The lowest energy per electron in the attractive Hubbard model on the Tasaki square lattice

Spin-½ electrons move on an infinite two-dimensional lattice with sites A, B and C in each cell. Each cell's bonds, with the far end's cell offset in brackets, are of two types:
  α (base): A–A(1,0), A–A(0,1), with t = 1
  β (teeth): A–B, A–C, B–A(1,0), C–A(0,1), with t = 0.7
Coordination numbers are 8 for A, and 2 for B and C.

  H = −Σ_bonds t T_ij + Σ_sites U d_i,

with T_ij = Σ_σ (c†_iσ c_jσ + h.c.), n_i = n_i↑ + n_i↓ and d_i = n_i↑ n_i↓. Here U = −2. What is the least x = x_c for which H + xN ≥ 0 at every electron number N? Then −x_c is the infimum of the energy per electron.

Bounds are rounded outwards (lower ones down, upper ones up), and Lanczos's values of Δ up. Percentages come from the printed bounds.

A lower bound on x_c. A pair of energy Δ shows that x_c ≥ −Δ/2. At wave vector k the one-electron levels solve ε³ + (2 cos k₁ + 2 cos k₂)ε² − (1.96 + 0.98 cos k₁ + 0.98 cos k₂)ε = 0. Apply c†_A↑ c†_A↓, summed over the cells R with phase exp(ik·R) at k = (0, 0), to the empty lattice. Lanczos's recursion from this state has the diagonal elements −2, −245/249, ≈−0.98879, ≈−0.50672, ≈−1.1057 and squared couplings 19.92, ≈23.338, ≈19.679, ≈19.397. Numbers marked ≈ are rounded from exact fractions, which the later steps use. Two vectors give Δ = −743/498 − √(64009/248004 + 19.92) ≤ −5.9839, and further ones −7.8214, −8.5645 and −8.9204.
A larger basis has every configuration, up to translation, that H reaches in a few steps from a pair within one site. With 143 of them, the lowest Δ is about −8.671 at k = (0, 0), −7.768 at (0, π/2), −6.144 at (0, π), −7.836 at (π/3, π/3), −5.695 at (2π/3, 2π/3), −5.294 at (π, π/2) and −4.252 at (π, π). At k = (0, 0) the proved bounds are:
steps | configurations | x_c is at least
1 | 15 | 3.0685
2 | 59 | 3.9615
3 | 143 | 4.3354
4 | 263 | 4.5105
6 | 611 | 4.6623
7 | 839 | 4.6990
One electron at k = (0, 0) has energy at most −4.8142, so x_c ≥ 4.8142, which is better.

An upper bound. Spread the terms of one cell of H + xN over equivalent places in a cluster operator h, or in several (I, II, …). The whole is then a positive sum of symmetric copies of these, so if the empty state is lowest in each, it is an exact ground state. The table has the least x for which this was proved, with each type of term's total shared equally and with the shares optimized. In equal sharing, each of several clusters counts once for every symmetric copy that it has per cell. The equivalent sites are B ~ C. Sites are named by position, so B10 is site B of cell (1,0).
row | sites | bonds | equal weights | optimized | excess over 4.8142 | seconds
(a) | A00 A01; A00 B00 | 1α; 1β | 8.516 | 5.281 | 9.7% | <0.1
(b) | A00 B00 A10 | 1α 2β | 5.262 | 5.262 | 9.3% | <0.1
(c) | A00 B00 A01 A10 | 2α 2β | 5.489 | 5.128 | 6.5% | 0.1
(d) | A00 B00 C00 A01 | 1α 3β | 5.323 | 5.248 | 9.0% | <0.1
(e) | A00 B00 A01 A10 A11 | 4α 2β | 5.211 | 5.061 | 5.1% | 0.1
(f) | A00 B00 C00 A01 A10 | 2α 4β | 5.437 | 5.121 | 6.4% | 0.1
(g) | A00 B00 A01 B01 A10 A11 | 4α 4β | 5.058 | 5.057 | 5.0% | 0.2
(h) | A01 B01 A10 C10 A11 B11 | 2α 5β | 5.523 | 5.114 | 6.2% | 0.3
(i) | A00 A01 B01 A02 A10 A11 A12 | 7α 2β | 5.691 | 4.987 | 3.6% | 0.9
(j) | A01 B01 A10 C10 A11 B11 A21 | 3α 6β | 5.828 | 5.049 | 4.9% | 0.8

Row (a), with sites numbered from 1 as listed, has bonds α 12 in I and β 12 in II. At x = 5.29, take
  h on I = −2 T_12 − 2.025(d_1 + d_2)/2 + 4.543(n_1 + n_2)/2.
  h on II = −2.8 T_12 + 0.025 d_1 − 4 d_2 + 0.747 n_1 + 10.58 n_2.
With 1, 2, … electrons the lowest levels are all positive: about 0.27, 0.005, 3.80, 7.06 on I; 0.006, 0.01, 10.97, 18.68 on II. So x_c ≤ 5.29. The table's 5.281 has a separate certificate, not shown, with less rounded coefficients.

Row (c) has bonds α 13 14, β 12 24. At x = 5.13, take
  h = −0.373 T_13 − 1.627 T_14 − 1.507 T_12 − 1.293 T_24 − 1.354 d_1 + 0.343 d_3 − 0.989 d_4 − 4 d_2 + 2.768 n_1 + 0.149 n_3 + 2.213 n_4 + 10.26 n_2.
The levels are all positive: about 0.0003, 0.002, 0.36, 0.91, 4.53, 7.53, 17.96, 24.78. So x_c ≤ 5.13. The table's 5.128 has a separate certificate.

Row (e) has bonds α 13 14 35 45, β 12 24. At x = 5.07, take
  h = −1.081(T_13 + T_45)/2 − 1.111 T_14 + 0.192 T_35 − 2.8(T_12 + T_24)/2 − 2.052(d_1 + d_4)/2 + 0.052(d_3 + d_5)/2 − 4 d_2 + 4.506(n_1 + n_4)/2 + 0.564(n_3 + n_5)/2 + 10.14 n_2.
The levels are all positive: about 0.003, 0.005, 0.007, 0.02, 1.01, 1.90, 4.89, 7.38, 17.68, 24.42. So x_c ≤ 5.07. The table's 5.061 has a separate certificate.

Row (i) is best, and equal weights reach only 5.058. Result: 4.8142 ≤ x_c ≤ 4.987. So no larger complex can lie more than 0.1728 per electron below the best of the trial states. The upper bound comes from row (i), by a separate certificate that is not shown.